Is there a gap in a qubit chain with the moves 001 ↔ 100 and 101 ↔ 110?

Each site of an infinite chain has the states |0⟩, |1⟩, and H = Σhᵢ, where hᵢ acts on 3 consecutive sites as P₁ + P₂ + P₃, with orthogonal projectors on
P₁: 3|001⟩ − 2|100⟩
P₂: 2|101⟩ − |110⟩
P₃: |011⟩
Bound Δ, the infimum of the positive spectrum over all finite defects and domain walls between zero-energy states.

All bounds are rounded outwards (lower ones down, upper ones up). The percentage width comes from the printed bounds, as does the percentage after “at least”, which is rounded down.

The moves conserve the count N(1). Up to period 3, the repeating patterns on which no term acts are 0 and 1.

Upper bounds. H maps a finite defect in such patterns only to other shapes and positions of it, and any positive level among these is at least Δ (z is the Bloch phase per step, tried at ±1). A search of hundreds of defects for low levels gave these examples:
- …111 0 111… only hops, in steps of 1. On it 5H = 10 − 2z − 2z⁻¹. At z = 1 this is 6/5.
- …000 1 000… only hops, in steps of 2. On it 13H = 13 − 6z − 6z⁻¹. At z = 1 this is 1/13.

On 4 sites, h₁+h₂ splits the strings on which it acts into connected classes:
0001 0100 (and 1 more with this spectrum): [[9,−6], [−6,4]]/13, eigenvalues 0, 1
0011 1001 1010 1100: [[110,−30,0,0], [−30,65,0,−30], [0,0,52,−26], [0,−30,−26,33]]/65, characteristic polynomial 845x⁴ − 3380x³ + 4253x² − 1746x + 64, eigenvalues 0.0405, 0.785, 1.22, 1.96
0101 0110: [[4,−2], [−2,6]]/5, characteristic polynomial 5x² − 10x + 4, eigenvalues (5 − √5)/5, (5 + √5)/5
0111: 1
1011 1101 1110: [[9,−2,0], [−2,5,−2], [0,−2,1]]/5, characteristic polynomial (x − 1)(25x² − 50x + 1), eigenvalues (5 − 2√6)/5, 1, (5 + 2√6)/5

On 5 sites, h₁+h₂+h₃ has these lowest classes:
00001 00100 10000: [[9,−6,0], [−6,13,−6], [0,−6,4]]/13, eigenvalues 0, 7/13, 19/13
00010 01000: [[9,−6], [−6,4]]/13, eigenvalues 0, 1
00011 01001 01010 01100: [[110,−30,0,0], [−30,65,0,−30], [0,0,52,−26], [0,−30,−26,98]]/65, characteristic polynomial 845x⁴ − 4225x³ + 7204x² − 4816x + 1064, eigenvalues 0.459, 0.786, 1.69, 2.07
00101 00110 10001 10010 10100 11000: [[97,−26,−30,0,0,0], [−26,123,0,−30,0,0], [−30,0,65,0,−30,0], [0,−30,0,65,0,−30], [0,0,−30,0,72,−26], [0,0,0,−30,−26,33]]/65, characteristic polynomial (13x − 7)(13x − 19)(845x⁴ − 4225x³ + 6671x² − 3347x + 128), eigenvalues 0.0416, 7/13, 0.908, 19/13, …
00111 10011 10101 10110 11001 11010 11100: [[110,−30,0,0,0,0,0], [−30,130,0,0,−30,0,0], [0,0,104,−26,−26,0,0], [0,0,−26,130,0,−26,0], [0,−30,−26,0,78,0,−30], [0,0,0,−26,0,65,−26], [0,0,0,0,−30,−26,33]]/65, eigenvalues 0.0699, 0.859, 1.08, 1.39, …
10111 11011 11101 11110: [[9,−2,0,0], [−2,10,−2,0], [0,−2,5,−2], [0,0,−2,1]]/5, characteristic polynomial (x − 1)(25x³ − 100x² + 97x − 2), eigenvalues 0.0211, 1, 1.59, 2.39

Lower bounds. Let εₘ be the least nonzero level of m consecutive terms with open ends. Terms more than 2 apart commute, so their products are ≥ 0, and ‖h‖ ≤ 1. Squaring the block and adding its translates, as Knabe did, then gives Δ ≥ (mεₘ − 2²)/(m − 2), which no length below makes positive. More flexibly, a semidefinite program makes Σᵢⱼhᵢhⱼ/(m − |i − j|) − γΣhᵢ/m + Y⊗1 − 1⊗Y ≥ 0 on the block, where Y acts on the excited states of m − 1 terms, within each class of strings that they connect. Over all translates Y cancels and only distant products are missing, so H² ≥ γH and Δ ≥ γ.
m | largest matrix | εₘ ≥ | in the class of | unknowns in Y | γ | seconds
3 | 7 | 0.0210 | 10111 | 22 | fails (≈ −0.32) | 0.03
4 | 13 | 0.0211 | 101111 | 80 | 0.00911 | 0.09
5 | 24 | 0.0211 | 1011111 | 283 | 0.0527 | 0.2
6 | 46 | 0.0211 | 10111111 | 1015 | 0.07611 | 0.6
7 | 86 | 0.0211 | 101111111 | 3714 | 0.0769230 | 10
8 | 166 | 0.0211 | 1011111111 | – | not run | 0.1
9 | 314 | 0.0211 | 10111111111 | – | not run | 0.4

What mattered at m = 6. Each version of that inequality is limited by a worst block state (uncertified), whose products at distance 0, 1, … add up to about the best γ, in units of its energy. With Y = 0 it has 34.8, 46.9, 7.8, 7.9, 0.8, 1.8% of its energy on successive terms, whereas Y forces equal shares.
version | % of its energy in the leading parts of h | products by distance | γ
Y = 0 | P₁: 51, P₃: 47, P₂: 2 | 1.000, −0.936, −0.285, 0.057, 0.002, 0.002 | none
no products beyond distance 2 | P₁: 47, P₃: 29, P₂: 24 | 1.000, −0.767, −0.289 | none
full | P₁: 49, P₃: 28, P₂: 23 | 1.0000, −0.7810, −0.2253, 0.0635, 0.0156, 0.0033 | 0.07611

So 0.0769230 ≤ Δ ≤ 1/13, a width of under 0.001% of the upper bound. The level ε₉ ≤ 0.0212, with ≈0, ≈0, ≈0, ≈0, ≈0, <1, 2, 54, 44% of its energy on successive terms, lies at least 72% below Δ: the ends put it inside the bulk gap.